Ground-state energy of soft matter on a line with the double-Gaussian potential exp(−0.8r²) − 0.5 exp(−3.2r²)

Identical classical particles lie on a line at mean density 1, with the pair energy v(r) = exp(−0.8r²) − 0.5 exp(−3.2r²). They may coincide. Bound e₀, the infimum of the energy per particle e over all periodic configurations, with any cell and any number of particles in it.

Bounds are rounded outwards (lower ones down, upper ones up). Unless stated otherwise, gaps come from the printed bounds.

Poisson summation gives, for any smooth and rapidly falling radial h,
e = [ĥ(0) − h(0)]/2 + ½ Σ n (v − h)(r) + ½ Σ m ĥ(k),
where n is the mean number of partners at distance r, m ≥ 0 is the Bragg intensity at |k| > 0 (1 for each reciprocal vector of a lattice), and transforms use exp(−2πik·x). The first term is Cohn and Kumar's bound if h ≤ v and ĥ ≥ 0. Numerically v̂(0) = 1.486, and v̂ dips to −0.15 at k = 0.55, so h = v isn't allowed. The evenly spaced crystal has its first Bragg shell at 1.000, and putting that at the dip would take (1.000/0.55) = 1.8 particles per site.

The best trial crystal from a wider scan, and four of its rivals, with each pair on a site costing v(0) = 0.5. Both v and e use the unrounded r, and e covers all shells, with the tail bounded.
crystal | per site | first three r (n) on other sites | v(r) | e, at most
evenly spaced | 2 | 2 (4), 4 (4), 6 (4) | 0.0408, 2.76×10⁻⁶, <10⁻¹² | 0.331528
evenly spaced | 1 | 1 (2), 2 (2), 3 (2) | 0.429, 0.0408, 0.000747 | 0.471
evenly spaced | 3 | 3 (6), 6 (6), 9 (6) | 0.000747, <10⁻¹², <10⁻¹² | 0.503
evenly spaced | 4 | 4 (8), 8 (8), 12 (8) | 2.76×10⁻⁶, <10⁻¹², <10⁻¹² | 0.751
evenly spaced | 5 | 5 (10), 10 (10), 15 (10) | 2.1×10⁻⁹, <10⁻¹², <10⁻¹² | 1.001

A certificate of degree 3. With x = 0.25πr² and y = πk²/0.25, the transform takes x, x², x³ times e⁻ˣ to 0.5 − y, 0.75 − 3y + y², 1.875 − 11.25y + 7.5y² − y³ times 0.25^(−1/2) e⁻ʸ. So
h = (0.49998 + 0.14029x + 0.065757x² − 0.021019x³) e⁻ˣ has
ĥ = 0.25^(−1/2) (0.580032125 − 0.10109725y − 0.0918855y² + 0.021019y³) e⁻ʸ.
Interval arithmetic proves h ≤ v and ĥ ≥ 0. It's nearly tight at r = 0 (v = 0.5000, h = 0.5000), r = 1.94 (v = 0.04925, h = 0.04924) and k = 0.52 (ĥ = 1.5×10⁻⁵). With ĥ(0) = 1.1601 it gives e₀ ≥ 0.3300.

Higher degrees, verified in the same way, with the best of five widths. Gaps are relative to the upper bound. The shells (uncertified) are the first with a weight over 0.001 in the relaxed optimum, the cheapest n, m ≥ 0 that obey Poisson's formula to that degree. No configuration need have them.
degree | x/πr² | r (n) | k (m) | lower bound | gap | seconds (for that width)
3 | 0.25 | 0 (0.93), 1.935 (3.91) | 0.52 (2.02) | 0.33007 | 0.44% | 0.05
7 | 0.25 | 0 (0.93), 1.934 (3.87), 3.869 (3.87) | 0.517 (2), 1.034 (2) | 0.330539 | 0.30% | 0.08
15 | 0.4 | 0 (0.93), 1.934 (3.87), 3.869 (3.87) | 0.517 (2), 1.034 (2) | 0.330540 | 0.30% | 0.2
Degrees 27 and 41 gave no better verified bound. So 0.330540 ≤ e₀ ≤ 0.331528.

The gap, from unrounded values, shell by shell in the best trial state:
shell | n or m | share of gap
r = 0 | 1 | under 0.1%
r = 2 | 4 | 3.8%
r = 4 | 4 | 4.6%
k = 0.5 | 2 | 18.9%
k = 1 | 2 | 68.0%
k = 1.5 | 2 | 4.7%
Farther shells supply under 0.1%.

The last h also proves e₀ ≥ 0.58054ρ − 0.25 at every density ρ. If no two particles are closer than r₀, h ≤ v is only needed beyond it, and degree 41 gives e ≥ 0.331927 for r₀ = 0.05. So no configuration that keeps all particles 0.05 apart can reach e₀.

The relaxed optimum ignores that particles are indivisible. Its shells, unrounded, give the count X in a random interval of length 3.8 the variance 0.128, but an integer with that mean has at least 0.16. Averaging (X − 3)(X − 4) ≥ 0 gives Yamada's condition Σ n γ(r) ≥ 10.8, where γ is the overlap of two such windows, which ends at r = 3.8. So h + λγ ≤ v adds 5.4λ to the bound. With λ ≈ 0.0022 and a new h of degree 15, 0.330557 ≤ e₀ ≤ 0.331528, which closes 1.7% of the gap. The first shells move to r (n) = 0 (0.94), 1.943 (3.89), 3.74 (0.0015), 3.887 (3.88).